Proving the ground-state spin of a complete bipartite graph of 4 and 4 sites as a site energy varies

The eight sites have one orbital each, and the 16 bonds are 4–5, 1–5, 1–6, 1–7, 1–8, 2–5, 2–6, 2–7, 2–8, 3–5, 3–6, 3–7, 3–8, 4–6, 4–7 and 4–8. The Hamiltonian is H = −t Σ hᵢⱼ + Σ εᵢnᵢ + U Σ nᵢ↑nᵢ↓, where hᵢⱼ = Σσ (c†ᵢσ cⱼσ + h.c.) hops along a bond. Here t = 1 and U = 6, so energies are in units of t. The site energy εᵢ is 1 on sites 5, 6, 7 and 8, and 0 elsewhere.

Let H(λ) be this Hamiltonian with the energy of sites 2, 3 and 4 lowered by λ. E(S) is the finite model's lowest energy with six electrons and total spin S. Which spin is lowest at each point of 4 ≤ λ ≤ 6?

Lower bounds are rounded down, intervals where the spin is proved are rounded inwards, and those that contain a crossing outwards. Percentages come from the printed intervals.

Values on a grid prove nothing in between, but each E is a minimum of functions linear in λ, and so is concave. It therefore lies above the chord through any two lower bounds, between their points, and below the straight line ⟨H(λ)⟩ of any one trial state, whose slope is that state's occupation of the shifted sites, with a minus sign. The lower bounds below come from verified Cholesky factorizations (the numbers of multiplets are 1176 for S = 0 and 1512 for S = 1; 4.8 s in all), and the lines from the lowest state at each point, rounded upwards.

λ | E(0) ≥ | line above E(0) | E(1) ≥ | line above E(1) | other spins ≥
4 | −15.5490 | 0.4321 − 3.9952λ | −15.8034 | −2.7453 − 3.2645λ | −15.6870
5 | −19.6609 | 4.297 − 4.7915λ | −19.8189 | 1.2733 − 4.2184λ | −19.0067
5.28 | −21.0100 | 4.5708 − 4.8448λ | −21.0053 | 1.4639 − 4.2555λ | −19.9537
6 | −24.5472 | 5.3331 − 4.98λ | −24.1018 | 1.9644 − 4.3443λ | −22.4232

The lines above E(1) from λ = 4 and 5 meet at λ ≈ 4.21281, at a height of −16.4980. The nearest rival chord, under E(0), is at −16.4241 there and clears both ends too, so S = 1 on that whole interval. Between λ = 5 and 4, the chord under the other spins minus the line 1.2733 − 4.2184λ above E(1) goes from 0.8120 to −0.0867, which gives S = 1 from 5 down to 4.097. Between λ = 5.28 and 5, the chord under E(1) minus the line 4.5708 − 4.8448λ above E(0) goes from 0.004444 to −0.1657, which gives S = 0 from 5.28 down to 5.2727. The points were chosen one at a time, each near the middle of a long stretch that was still open. Using every interval's chords and the lines from its two ends, they decide this much:

point added | proved | share of the range left open
4 and 6 | S = 1 on (4, 4.2); S = 0 on (5.47, 6) | 64%
5 | S = 1 on (4, 5.23); S = 0 on (5.32, 6) | 4.5%
5.28 | S = 1 on (4, 5.2713); S = 0 on (5.2727, 6) | 0.070%

The triplet and the singlet cross somewhere in 5.2713 ≤ λ ≤ 5.2727. At λ = 5.28 their lines' slopes are −4.2555 and −4.8448, so raising λ favours the singlet.